Lowest level of a polyomino of 18 squares with free and hard walls

· · · A · · ·
· B C D · · ·
E F G H I J K
· L M N O · ·
· · P Q R · ·

In the union of these 18 unit squares, a particle has the energy ∫|∇ψ|² + ∮αψ², so that ∂ψ/∂n + αψ = 0 on the boundary. Here α = ∞ (hard, ψ = 0) along the bottom of E and the left of P; and α = 0 (free, or Neumann) on every other wall. Bound the lowest eigenvalue λ, in the continuum. How does λ respond to a change of one wall?

Bounds are rounded outwards (lower ones down, upper ones up). Gaps come from the printed bounds.

Along a straight run of squares, the energy per unit probability is at least the lowest level of an interval with the same length and end coefficients.

direction | runs | length | α at the ends | level ≥
along x | A | 1 | 0, 0 | 0
along x | BCD | 3 | 0, 0 | 0
along x | EFGHIJK | 7 | 0, 0 | 0
along x | LMNO | 4 | 0, 0 | 0
along x | PQR | 3 | 0, ∞ | 0.2741
along y | ADHNQ | 5 | 0, 0 | 0
along y | BFL, IOR | 3 | 0, 0 | 0
along y | CGMP | 4 | 0, 0 | 0
along y | E | 1 | 0, ∞ | 2.4674
along y | J, K | 1 | 0, 0 | 0

No square's two runs are cheaper than A's, so slicing gives only λ ≥ 0.

From above, try a piecewise bilinear ψ with these corner values:

 ·  ·  · 12 12  ·  ·  ·
 ·  7  8 11 12  ·  ·  ·
 1  4  7 10 12 16 19 20
 0  0  5  8 12 15 19 20
 ·  3  0  7 10 12  ·  ·
 ·  ·  0  6 10 11  ·  ·

Summed over A to R, ∫|∇ψ|² = (4 + 52 + 60 + 16 + 60 + 154 + 78 + 64 + 76 + 76 + 6 + 76 + 220 + 88 + 76 + 256 + 76 + 16)/6 = 727/3 and ∫ψ² = (4972 + 1546 + 2946 + 4564 + 84 + 652 + 2064 + 4000 + 6844 + 10750 + 13692 + 166 + 1006 + 3124 + 5440 + 508 + 2488 + 4168)/36 = 34507/18. So λ ≤ 4362/34507 ≤ 0.1265.

Hersch's method gives each shared edge its own number p, and adds p∫ψ² over that edge to the energy on one side and −p∫ψ² on the other, which changes nothing in total. Each square then separates into intervals with these Robin coefficients at their ends (α at walls), and λ is at least the lowest square's level. The table gives each interval's two coefficients and its ground state, with rounded constants and coordinates measured within the square, and adds up the exact levels, each rounded down.

square | x ends: ground state | y ends: ground state | level ≥
A | (0, 0): 1 | (0.09, 0): cos(0.296(1−y)) | 0.0873
B | (0, −0.22): cosh(0.487x) | (0.36, 0): cos(0.566(1−y)) | −0.2372 + 0.3206 = 0.0834
C | (0.22, −0.17): sin(0.111x + 0.47) | (0.07, 0): cos(0.262(1−y)) | 0.0123 + 0.0683 = 0.0806
D | (0.17, 0): cos(0.401(1−x)) | (0.02, −0.09): cosh(0.271y + 0.074) | 0.1607 − 0.0736 = 0.0871
E | (0, −1.41): cosh(1.54x) | (∞, 0): sin(πy/2) | −2.3857 + 2.4674 = 0.0817
F | (1.41, −0.23): sin(0.779x + 0.50) | (−0.12, −0.36): cosh(0.719y − 0.17) | 0.6067 − 0.5168 = 0.0899
G | (0.23, −0.17): sin(0.143x + 0.56) | (0.15, −0.07): cos(0.260y − 0.52) | 0.0204 + 0.0676 = 0.0880
H | (0.17, −0.17): exp(0.17x) | (0.14, −0.02): cos(0.336y − 0.40) | −0.0289 + 0.1126 = 0.0837
I | (0.17, −0.2): cosh(0.254x + 0.81) | (0.16, 0): cos(0.390(1−y)) | −0.0647 + 0.1518 = 0.0871
J | (0.2, −0.09): cos(0.298x − 0.59) | (0, 0): 1 | 0.0887
K | (0.09, 0): cos(0.296(1−x)) | (0, 0): 1 | 0.0873
L | (0, −0.03): cosh(0.174x) | (0, 0.12): cos(0.340y) | −0.0304 + 0.1153 = 0.0849
M | (0.03, −0.33): cosh(0.586x + 0.051) | (0.79, −0.15): cos(0.654y − 0.88) | −0.3435 + 0.4275 = 0.0840
N | (0.33, −0.18): cos(0.294x − 0.84) | (0.16, −0.14): sinh(0.0488y + 0.32) | 0.0862 − 0.0024 = 0.0838
O | (0.18, 0): cos(0.412(1−x)) | (0.09, −0.16): cosh(0.294y + 0.32) | 0.1697 − 0.0865 = 0.0832
P | (∞, −0.59): sin(1.06x) | (0, −0.79): cosh(1.02y) | 1.1338 − 1.0486 = 0.0852
Q | (0.59, −0.19): cos(0.504x − 0.86) | (0, −0.16): cosh(0.411y) | 0.2535 − 0.1690 = 0.0845
R | (0.19, 0): cos(0.423(1−x)) | (0, −0.09): cosh(0.305y) | 0.1785 − 0.0928 = 0.0857

Hence λ ≥ 0.0806, set by C. Subdividing tightens this. Each row below uses the optimal p on its grid for the lower bound, and Rayleigh–Ritz with piecewise biquadratic functions for the upper one. Graded parts grow as 1:3:5:… from both ends.

parts per side | numbers p | functions | lower | upper | gap/upper | time
1 | 24 | 91 | 0.0860 | 0.1151 | 25% | 10 ms
2 equal | 120 | 327 | 0.0940 | 0.1124 | 16% | 20 ms
4 graded | 528 | 1231 | 0.1014 | 0.1094 | 7.3% | 60 ms
8 graded | 2208 | 4767 | 0.1048 | 0.1082 | 3.1% | 0.2 s
16 graded | 9024 | 18751 | 0.1062 | 0.1077 | 1.4% | 1.2 s

With a single wall changed, the same two methods give these enclosures of λ, for seven of the 16 walls.

wall | α | lower | upper
left of P | ∞ → 0 | 0.0484 | 0.0500
bottom of E | ∞ → 0 | 0.0676 | 0.0698
bottom of L | 0 → ∞ | 0.1162 | 0.1168
right of OR | 0 → ∞ | 0.2403 | 0.2476
top of A | 0 → ∞ | 0.1409 | 0.1426
left of B | 0 → ∞ | 0.1278 | 0.1292
left of A | 0 → ∞ | 0.1524 | 0.1549